Intermediate Hamiltonians for a Coulomb potential with a Gaussian core in two dimensions

In the continuum in two dimensions, H = −½∇² + V(r) in atomic units, with V(r) = −1/r + 0.5e^(−r²). Bound the lowest level E with |m| = 1 and with |m| = 2, by splitting off a solvable Coulomb Hamiltonian H₀ and projecting the rest on N functions. Errors, in brackets, are relative to the binding energy.

Bounds are rounded outwards (lower ones down, upper ones up), and the Sturmians' κ and Z in the safe direction. Errors come from the printed numbers.

Write H = H₀ + W with W > 0. By Cauchy–Schwarz, W ≥ Σ|i⟩(B⁻¹)ᵢⱼ⟨j| for any N functions, where Bᵢⱼ = ⟨i|1/W|j⟩. Bazley takes H₀'s lowest eigenstates, so the levels are bounded below by those of an N×N matrix, but capped at the first level of H₀ that is left out. Ritz's upper bound uses ⟨i|W|j⟩ in place of B⁻¹. Integrals and eigenvalues are enclosed in interval arithmetic, and errors are measured from the middle of a validated node count's interval. The tables give that matrix's lowest eigenvalue, the cap, and the resulting bounds.

For |m| = 1, −0.2004035 < E < −0.2004034, and the next level is between −0.07519 and −0.07518. The base potential −1.05/r leaves W = 0.05/r + 0.5e^(−r²). H₀'s levels begin −0.245, −0.0882 and −0.045, and its first two reduced radial functions are r^(3/2) e^(−7r/10) and (1 − 7r/25)r^(3/2) e^(−21r/50). In the first, ⟨1/W⟩ ≈ 51.2644, whose inverse 0.0195067 replaces ⟨W⟩ ≈ 0.0539802. For N = 2, with normalized functions, B ≈ [[51.2644, −23.4680], [−23.4680, 170.426]] and B⁻¹ ≈ [[0.0208191, 0.00286683], [0.00286683, 0.00626242]].
N | matrix's lowest | cap | lower | Ritz | lower, next level
1 | −0.2255 | −0.0882 | −0.226 (13%) | −0.1910 (4.7%) | −0.0882 (17%)
2 | −0.2242 | −0.045 | −0.225 (12%) | −0.1941 (3.1%) | −0.0819 (8.9%)
3 | −0.2238 | −49/1800 | −0.224 (12%) | −0.1947 (2.8%) | −0.0815 (8.4%)
4 | −0.2237 | −441/24200 | −0.224 (12%) | −0.1950 (2.7%) | −0.0814 (8.3%)
6 | −0.2235 | −0.0098 | −0.224 (12%) | −0.1952 (2.6%) | −0.0813 (8.1%)

The deeper base −4.7/r, tuned for N = 6, has the levels −2209/450, −1.7672 and −2209/2450. In its lowest state, ⟨1/W⟩ ≈ 0.1646591, whose inverse 6.07315 replaces ⟨W⟩ ≈ 8.06042. For N = 2, with normalized functions, B ≈ [[0.1646591, −0.06270706], [−0.06270706, 0.5133061]] and B⁻¹ ≈ [[6.36948, 0.778116], [0.778116, 2.04321]].
N | matrix's lowest | cap | lower | Ritz | lower, next level
1 | 1.164 | −1.7672 | −1.77 (783%) | 3.16 (1680%) | −1.77 (2250%)
2 | −0.1096 | −2209/2450 | −0.902 (350%) | −0.048 (76%) | −0.902 (1100%)
3 | −0.19825 | −2209/4050 | −0.546 (172%) | −0.1935 (3.4%) | −0.546 (626%)
4 | −0.20144 | −2209/6050 | −0.366 (83%) | −0.19950 (0.45%) | −0.366 (387%)
6 | −0.20146 | −0.196356 | −0.2015 (0.55%) | −0.19956 (0.42%) | −0.197 (162%)
The cap sets the lower bound on E at N = 1, 2, 3 and 4.

Bound Coulomb states are not complete, but the Sturmians Sₙ, which are r^(3/2) e^(−κr) times Laguerre polynomials orthonormal in the weight 1/r, are. With a base −Z/r, they make H₀ + ½κ² diagonal, with entries κ(n + 1.5) − Z for n = 0, 1, …. Projecting W on Sₙ/r then proves E ≥ −½κ² if that diagonal plus B⁻¹ is positive, and no omitted entry is negative. Any Z ≥ 1 keeps W positive, and Z is taken about as large as the omitted entries allow. The Ritz column uses its own κ, at which −½κ² is its result. For N = 1, κ = 0.6343 and Z = 1.58 give the entries −0.62855 and 0.00575, and B⁻¹ ≈ 0.628585 lifts the first to 0.000035. For N = 2, κ = 0.63335 and Z = 2.2 give the entries −1.249975, −0.616625 and 0.016725. Then B ≈ [[0.79873102, −0.032441693], [−0.032441693, 0.79948469]], and the sum [[0.00407780, 0.0508873], [0.0508873, 0.636246]] has determinant 5.0×10⁻⁶.
N | κ | Z | lower | Sturmian Ritz | time
1 | 0.6343 | 1.58 | −0.20117 (0.38%) | −0.1981 (1.1%) | 70 ms
2 | 0.63335 | 2.2 | −0.20057 (0.083%) | −0.19994 (0.23%) | 0.2 s
3 | 0.63321 | 2.8 | −0.200478 (0.037%) | −0.20029 (0.057%) | 0.4 s
4 | 0.63316 | 3.4 | −0.200446 (0.021%) | −0.200355 (0.024%) | 0.6 s
6 | 0.633114 | 4.7 | −0.200417 (0.0068%) | −0.200361 (0.021%) | 0.9 s
From below, one Sturmian beats the best result with six bound states.

For |m| = 2, −0.07970998 < E < −0.07970997, and the next level is between −0.040684 and −0.040683. With the base −1.05/r, H₀'s levels begin −0.0882, −0.045 and −49/1800, and its first two reduced radial functions are r^(5/2) e^(−21r/50) and (1 − 3r/25)r^(5/2) e^(−3r/10). In the first, ⟨1/W⟩ ≈ 142.6483, whose inverse 0.00701025 replaces ⟨W⟩ ≈ 0.00879291. For N = 2, with normalized functions, B ≈ [[142.6483, −48.37979], [−48.37979, 314.1933]] and B⁻¹ ≈ [[0.00739652, 0.00113892], [0.00113892, 0.00335813]].
N | matrix's lowest | cap | lower | Ritz | lower, next level
1 | −0.08119 | −0.045 | −0.0812 (1.9%) | −0.07940 (0.39%) | −0.0450 (11%)
2 | −0.08084 | −49/1800 | −0.0809 (1.5%) | −0.07954 (0.21%) | −0.04161 (2.3%)
3 | −0.08073 | −441/24200 | −0.0808 (1.4%) | −0.07957 (0.18%) | −0.04141 (1.8%)
4 | −0.080674 | −441/33800 | −0.08068 (1.2%) | −0.07959 (0.15%) | −0.04134 (1.6%)
6 | −0.080628 | −441/57800 | −0.08063 (1.2%) | −0.07960 (0.14%) | −0.04128 (1.5%)

The deeper base −3.3/r, tuned for N = 6, has the levels −0.8712, −1089/2450 and −121/450. In its lowest state, ⟨1/W⟩ ≈ 0.978468, whose inverse 1.02201 replaces ⟨W⟩ ≈ 1.25058. For N = 2, with normalized functions, B ≈ [[0.978468, −0.338762], [−0.338762, 2.17112]] and B⁻¹ ≈ [[1.08037, 0.168571], [0.168571, 0.486894]].
N | matrix's lowest | cap | lower | Ritz | lower, next level
1 | 0.1508 | −1089/2450 | −0.445 (458%) | 0.380 (577%) | −0.445 (994%)
2 | −0.06228 | −121/450 | −0.269 (237%) | −0.0528 (34%) | −0.269 (561%)
3 | −0.079097 | −0.18 | −0.180 (126%) | −0.0784 (1.6%) | −0.180 (342%)
4 | −0.0797427 | −1089/8450 | −0.1289 (62%) | −0.079660 (0.063%) | −0.1289 (217%)
6 | −0.0797449 | −0.0753633 | −0.079745 (0.044%) | −0.079664 (0.058%) | −0.0754 (85%)
The cap sets the lower bound on E at N = 1, 2, 3 and 4.

With Sturmians, the entries are κ(n + 2.5) − Z. For N = 1, κ = 0.399367 and Z = 1.39 give the entries −0.3915825 and 0.0077845, and B⁻¹ ≈ 0.391584 lifts the first to 1.5×10⁻⁶. For N = 2, κ = 0.399311 and Z = 1.79 give the entries −0.7917225, −0.3924115 and 0.0068995. Then B ≈ [[1.26304965, −0.00470054389], [−0.00470054389, 1.25778060]], and the sum [[0.000023025, 0.0029589], [0.0029589, 0.40265]] has determinant 5.2×10⁻⁷.
N | κ | Z | lower | Sturmian Ritz | time
1 | 0.399367 | 1.39 | −0.079748 (0.048%) | −0.079691 (0.024%) | 80 ms
2 | 0.399311 | 1.79 | −0.079725 (0.019%) | −0.079695 (0.019%) | 0.2 s
3 | 0.399295 | 2.1 | −0.0797183 (0.010%) | −0.079699 (0.014%) | 0.3 s
4 | 0.399285 | 2.5 | −0.0797143 (0.0054%) | −0.0797022 (0.0098%) | 0.8 s
6 | 0.3992771 | 3.3 | −0.0797112 (0.0015%) | −0.0797066 (0.0042%) | 0.7 s
From below, two Sturmians beat the best result with six bound states.